Bounds on the magnetization of the Hubbard model on a chain with four-rings and four sites per cell at n = 1

Spin-½ electrons move on an infinite one-dimensional lattice with sites A, B, C and D in each cell. Each cell's bonds, with the far end's cell offset in brackets, are of three types:
  α: A–B, A–C
  β: B–D, C–D
  γ: C–D(1), D–B(1)
Coordination numbers are 2 for A, 3 for B and C, and 4 for D.

  H = −Σ_bonds t T_ij + Σ_sites (U/2) q_i²,

with T_ij = Σ_σ (c†_iσ c_jσ + h.c.) and q_i = n_i − 1. Here t = 1 and U = 8. There is n = 1 electron per site. Let m be twice the total Sᶻ per site, and e(m) the lowest energy per site at that m. How large can m be in a ground state, with and without a field term −b m?

Bounds are rounded outwards (lower ones down, upper ones up), and the lines' intercepts down. Percentages come from the printed numbers, and the percentage of saturation is rounded up.

Lower bounds come from Anderson's argument. In a symmetry-averaged state equivalent terms have equal means, so one cell of H − 2bSᶻ has the same mean as any cluster operator h with the same total coefficient for each type of term. That mean is at least the lowest level of h over all particle numbers. The equivalent sites are B ~ C. The coefficients are optimized on the sites A0 C0 D0 D1, and then on C0 D0 A1 B1 C1 D1 B2, there with T_ij and S_i·S_j allowed on further pairs (S_i the spin at i), in 4 s a point. Sites are named by position, so B1 is site B of cell 1. Upper bounds are from matrix-product states of bond dimension up to 56. The gap between the two is given relative to the energy 0.423 that the lowest trial state gains over uncorrelated sites, filled at random so as to minimize just the on-site terms. These have energy 0.

At m = 1/4, with sites numbered from 1 as listed, the coefficients on four sites, at b = 0.08, round to
  h = −2 T_12 − 2 T_23 − 2 T_24 + 4 q_1² + 8 q_2² + 2 q_3² + 2 q_4² − 0.16 Sᶻ_1 − 0.32 Sᶻ_2 − 0.08 Sᶻ_3 − 0.08 Sᶻ_4.
With 0, 1, 2, … electrons the lowest levels are about 16.00, 6.13, 1.10, −1.39, −2.889, −1.39, 1.10, 6.13, 16.00. The proved minimum gives e ≥ [−2.8891 + 0.08]/4 ≥ −0.703.

At m = 5/6, the coefficients on four sites, at b = 1.203, round to
  h = −2 T_12 − 2 T_23 − 2 T_24 + 4 q_1² + 8 q_2² + 2 q_3² + 2 q_4² − 2.406 Sᶻ_1 − 4.812 Sᶻ_2 − 1.203 Sᶻ_3 − 1.203 Sᶻ_4.
The levels are about 16.00, 4.13, −0.64, −3.24, −4.812, −3.24, −0.64, 4.13, 16.00. The proved minimum gives e ≥ [−4.8125 + 1.203 × 10/3]/4 ≥ −0.201.

The table's other lower bounds, including all those on 7 sites, come from separate certificates that are not shown. Unless stated otherwise, what follows uses the better lower bound in each row. Full polarization is m = 1. Each certificate holds at every m, as a line of slope b below e(m).
m | lower bound, 4 sites | lower bound, 7 sites | upper bound | gap | the better bound's line
0 | −0.704 | −0.486 | −0.423 | 15% | −0.486
1/4 | −0.703 | −0.449 | −0.391 | 14% | −0.516 + 0.268m
1/2 | −0.583 | −0.367 | −0.319 | 11% | −0.579 + 0.424m
2/3 | −0.402 | −0.284 | −0.244 | 9.5% | −0.664 + 0.57m
3/4 | −0.301 | −0.231 | −0.193 | 9.0% | −0.922 + 0.921m
5/6 | −0.201 | −0.154 | −0.134 | 4.7% | −0.922 + 0.921m
The fully polarized state is a single product state, with e(1) = 0 exactly.

Without a field, no line may lie above a trial energy at the ground state's m. Here the state with m = 0 reaches −0.423, so m ≤ (−0.423 + 0.516)/0.268 ≤ 0.35. That is 35% of saturation at most. The lattice is bipartite with equal sublattices and half filled, so by Lieb's theorem finite periodic samples of even length have singlet ground states. By convexity and spin reversal e(0) is the minimum, so full polarization costs at least 0.000 + 0.423 = 0.423 and at most 0.000 + 0.486 = 0.486 per site. To beat the state with m = 5/6, saturation needs b ≥ (0.000 + 0.134)/(1/6) ≥ 0.804.

In a field, m minimizes e − bm. A line a + sm and a trial value Φ of e − bm then require a + (s − b)m ≤ Φ.
  At b = 0.2 the state with m = 1/4 reaches −0.441, so m ≤ (−0.441 + 0.664)/(0.57 − 0.2) ≤ 0.61.
  At b = 0.4 the state with m = 1/2 reaches −0.519, so m ≥ (−0.519 + 0.486)/(0 − 0.4) ≥ 0.08 and m ≤ (−0.519 + 0.922)/(0.921 − 0.4) ≤ 0.78.
  At b = 0.6 the state with m = 2/3 reaches −0.644, so m ≥ (−0.644 + 0.516)/(0.268 − 0.6) ≥ 0.38 and m ≤ (−0.644 + 0.922)/(0.921 − 0.6) ≤ 0.87.
  At b = 0.7 the state with m = 3/4 reaches −0.718, so m ≥ (−0.718 + 0.579)/(0.424 − 0.7) ≥ 0.50 and m ≤ (−0.718 + 0.922)/(0.921 − 0.7) ≤ 0.93.

Convexity also brackets the field that holds a given m between chords (lower limits under 0.01 are left out):
  m = 1/4: b ≤ (−0.244 + 0.449)/(5/12) ≤ 0.50
  m = 1/2: b ≥ (−0.367 + 0.423)/0.5 ≥ 0.11 and b ≤ (−0.193 + 0.367)/0.25 ≤ 0.70
  m = 2/3: b ≥ (−0.284 + 0.391)/(5/12) ≥ 0.25 and b ≤ (0.000 + 0.284)/(1/3) ≤ 0.86
  m = 3/4: b ≥ (−0.231 + 0.319)/0.25 ≥ 0.35 and b ≤ (0.000 + 0.231)/0.25 ≤ 0.93
  m = 5/6: b ≥ (−0.154 + 0.244)/(1/6) ≥ 0.54 and b ≤ (0.000 + 0.154)/(1/6) ≤ 0.93